An electron in a hexagonal nanocrystal with 18 facets

In nm, the crystal is cut out by x ≤ 3, x − z ≤ 4 and x + 2z ≤ 7, with their images under rotations by 60° about z. Bound the lowest eigenvalue λ of the continuum −∇² with hard walls, and the confinement energy 38.1λ/m meV for an effective mass of m = 0.2 electron masses.

Bounds are rounded outwards (lower ones down, upper ones up). Gaps, percentages and energies in meV come from the printed bounds.

facet | copies | corners | area | distance from (0, 0, 0) | copies×area/distance
x = 3 | 6 | (3, −√3, −1), (3, √3, −1), (3, √3, 2), (3, −√3, 2) | 6√3 | 3 | 12√3
x − z = 4 | 6 | (0, 0, −4), (3, √3, −1), (3, −√3, −1) | 3√6 | 2√2 | 9√3
x + 2z = 7 | 6 | (3, −√3, 2), (3, √3, 2), (0, 0, 7/2) | 3√15/2 | 7√5/5 | 45√3/7

The volume is 36√3 + 24√3 + 21√3 = 81√3, and a ball of that volume has a lower level (Faber–Krahn), so λ ≥ 0.9498. A trial state that is constant on scaled copies of the surface gives λ ≤ π²Σ(area/distance)/(3×volume) ≈ π²×47.508/(3×140.30), at most 1.115.

The section at height z has the area S = 32√3 + 16√3 z + 2√3 z² for −4 ≤ z ≤ −1, 18√3 for −1 ≤ z ≤ 2 and 98√3 − 56√3 z + 8√3 z² for 2 ≤ z ≤ 7/2. By Faber–Krahn in the plane it costs at least V = (2.4048255…)²π/S, so the lowest level of −f″ + Vf is a lower bound. With each slab's least V, integrate −f″ + Vf = 0.851f downwards from f(7/2) = 0:

down to z | largest S | V ≥ | −f′/f
3 | 3.464 | 5.24 | 2.68
2.5 | 13.86 | 1.31 | 1.27
2 | 31.18 | 0.582 | 0.685
1.5 | 31.18 | 0.582 | 0.405
1 | 31.18 | 0.582 | 0.222
0.5 | 31.18 | 0.582 | 0.076
0 | 31.18 | 0.582 | −0.060
−0.5 | 31.18 | 0.582 | −0.203
−1 | 31.18 | 0.582 | −0.381
−1.5 | 31.18 | 0.582 | −0.643
−2 | 21.65 | 0.839 | −0.958
−2.5 | 13.86 | 1.31 | −1.37
−3 | 7.794 | 2.33 | −1.82
−3.5 | 3.464 | 5.24 | −0.573
−4 | 0.8660 | 20.9 | 4.35

With no node, λ ≥ 0.851. Among states even under x → −x and y → −y, Liu's Crouzeix–Raviart bound (11800 faces) puts the first two levels above 0.919 and 1.77. Given the second, Lehmann–Goerisch turns each Ritz upper bound into a lower one, here with polynomials on 48 tetrahedra:

degree | functions | lower | upper | gap/upper | time
2 | 59 | 0.948 | 1.020 | 7.1% | 20 ms
3 | 204 | 0.9858 | 0.9885 | 0.27% | 30 ms
4 | 490 | 0.98707 | 0.98762 | 0.056% | 60 ms
6 | 1677 | 0.987369 | 0.987446 | 0.0078% | 0.3 s

With 0.987369 ≤ λ ≤ 0.987446, the energy is 188.093 to 188.109 meV, of which Faber–Krahn proves 96% and the slices 86%. The lowest level that is odd under x → −x lies in [1.9887, 1.9915], by the same method, so it is 190.73 to 191.29 meV higher.